Temple and Lehmann bounds for a double Gaussian well in the s wave

In the continuum in three dimensions, H = −∇² + V(r) (ħ = 1, mass ½), with V(r) = −50e^(−r²) + 100e^(−4r²). Bound the lowest level E with ℓ = 0, using N-term polynomials in r times r e^(−r) or in r² times r e^(−0.6r²) as reduced radial functions. Errors are relative to the binding energy.

Bounds are rounded outwards (lower ones down, upper ones up), and Temple's parameter ρ is rounded down. Errors and the gap come from the printed numbers.

Temple's bound, E ≥ ⟨H⟩ − σ²/(ρ − ⟨H⟩) with σ² = ⟨H²⟩ − ⟨H⟩², follows from (H − E)(H − ρ) ≥ 0. It needs a ρ above ⟨H⟩ and no higher than the rest of this sector's spectrum. Interval arithmetic shows V ≥ −0.013 − 30.55896624 sech²(0.82r). That Pöschl–Teller potential, a constant plus α²s(s − 1)/sinh²(αr) − α²b(b + 1) sech²(αr) with α = 0.82, s = 1 and b = 6.26, adds −α²(b − s − 2n)² to that constant for n nodes. It therefore has its second level at −0.013 − (0.82·3.26)² ≈ −7.159, so take ρ = −7.2. For reference, node counting gives −10.0488 < E < −10.0487. The tables give the N-term Ritz upper bound, that state's variance and Temple bound, and Lehmann's lower bound. Brackets give errors from the middle of the node count's interval.

For u = r e^(−r), Hu/u = 2/r − 1 − 50e^(−r²) + 100e^(−4r²). ⟨1/r⟩ = 1, ⟨e^(−r²)⟩ ≈ 0.2736165 and ⟨e^(−4r²)⟩ ≈ 0.07961551, so ⟨H⟩ ≈ −4.71927. The square is 4/r² − 4/r + 1 − 200e^(−r²)/r + 100e^(−r²) + 2500e^(−2r²) + 400e^(−4r²)/r − 200e^(−4r²) − 10000e^(−5r²) + 10000e^(−8r²), so ⟨H²⟩ ≈ 8.0 − 4.0 + 1.0 − 96.9 + 27.4 + 389.2 + 90.9 − 15.9 − 628.9 + 372.2 ≈ 143.0 and σ² ≈ 120.7. As ⟨H⟩ isn't below ρ, there is no lower bound yet.
With u normalized and ru added, the matrices of 1, H and H² are S ≈ [[1, 1.5], [1.5, 3]], H ≈ [[−4.71927, −6.34287], [−6.34287, −6.92597]] and G ≈ [[142.953, 78.7289], [78.7289, 79.1703]]. From the unrounded entries, Ritz's equation is λ² + 2.74025λ − 10.0619 ≈ 0.
N | Ritz | its σ² | its Temple bound | Lehmann
1 | −4.7 (53%) | 121 | none | none
2 | −4.8 (52%) | 159 | none | none
3 | −5.8 (42%) | 77.1 | none | none
4 | −7.3787 (27%) | 48.92562 | −282 (2710%) | −278 (2670%)
6 | −8.8175 (12%) | 100.4074 | −70.9 (606%) | −54.7 (444%)
8 | −8.889 (12%) | 96.18 | −65.9 (556%) | −33.8 (236%)
At N = 8 (2.1 s), the Ritz state's innermost 1% of probability carries 70% of σ², and its outermost 1% carries 1%.

For u = r e^(−0.6r²), Hu/u = 3.6 − 1.44r² − 50e^(−r²) + 100e^(−4r²). ⟨r²⟩ = 5/4 = 1.25, ⟨e^(−r²)⟩ = 6√66/121 ≈ 0.402844880 and ⟨e^(−4r²)⟩ = 3√39/169 ≈ 0.110857953, so ⟨H⟩ ≈ −7.2564487. The square is 12.96 − 10.368r² + 2.0736r⁴ − 360e^(−r²) + 144r²e^(−r²) + 2500e^(−2r²) + 720e^(−4r²) − 288r²e^(−4r²) − 10000e^(−5r²) + 10000e^(−8r²), so ⟨H²⟩ ≈ 12.960 − 12.960 + 5.400 − 145.024 + 39.552 + 574.099 + 79.818 − 9.210 − 851.499 + 471.075 ≈ 164.21 and σ² ≈ 111.55. Temple subtracts 111.55/0.056449 ≈ 1976.
Adding r²u gives S ≈ [[1, 1.25], [1.25, 2.60417]], H ≈ [[−7.25645, −9.78552], [−9.78552, −10.6312]] and G ≈ [[164.211, 106.087], [106.087, 120.704]]. From the unrounded entries, Ritz's equation is λ² + 4.86178λ − 17.8675 ≈ 0. Lehmann's bound, the best Temple bound in the span, is the root below ρ of det(G − ρH − λ(H − ρS)), here λ² + 895.068λ − 3417.26 ≈ 0.
N | Ritz | its σ² | its Temple bound | Lehmann
1 | −7.256448 (28%) | 111.554685 | −1984 (19600%) | −1984 (19600%)
2 | −7.307 (27%) | 96.56 | −910 (8960%) | −899 (8850%)
3 | −8.0216 (20%) | 61.59455 | −83.0 (726%) | −73.7 (633%)
4 | −8.836 (12%) | 36.01 | −30.9 (208%) | −26.5 (164%)
6 | −9.74 (3.1%) | 10.9 | −14.1 (40%) | −13.5 (34%)
8 | −9.982 (0.66%) | 4.30 | −11.6 (15%) | −11.5 (14%)
At N = 8 (0.1 s), the Ritz state's innermost 1% of probability carries 24% of σ², and its outermost 1% carries 15%. The node count's ρ = −0.06 would take Lehmann's bound to −10.25 (2.0%).

With ρ = −7.2, the tables give at best −11.5 ≤ E ≤ −9.982, a gap of 15%.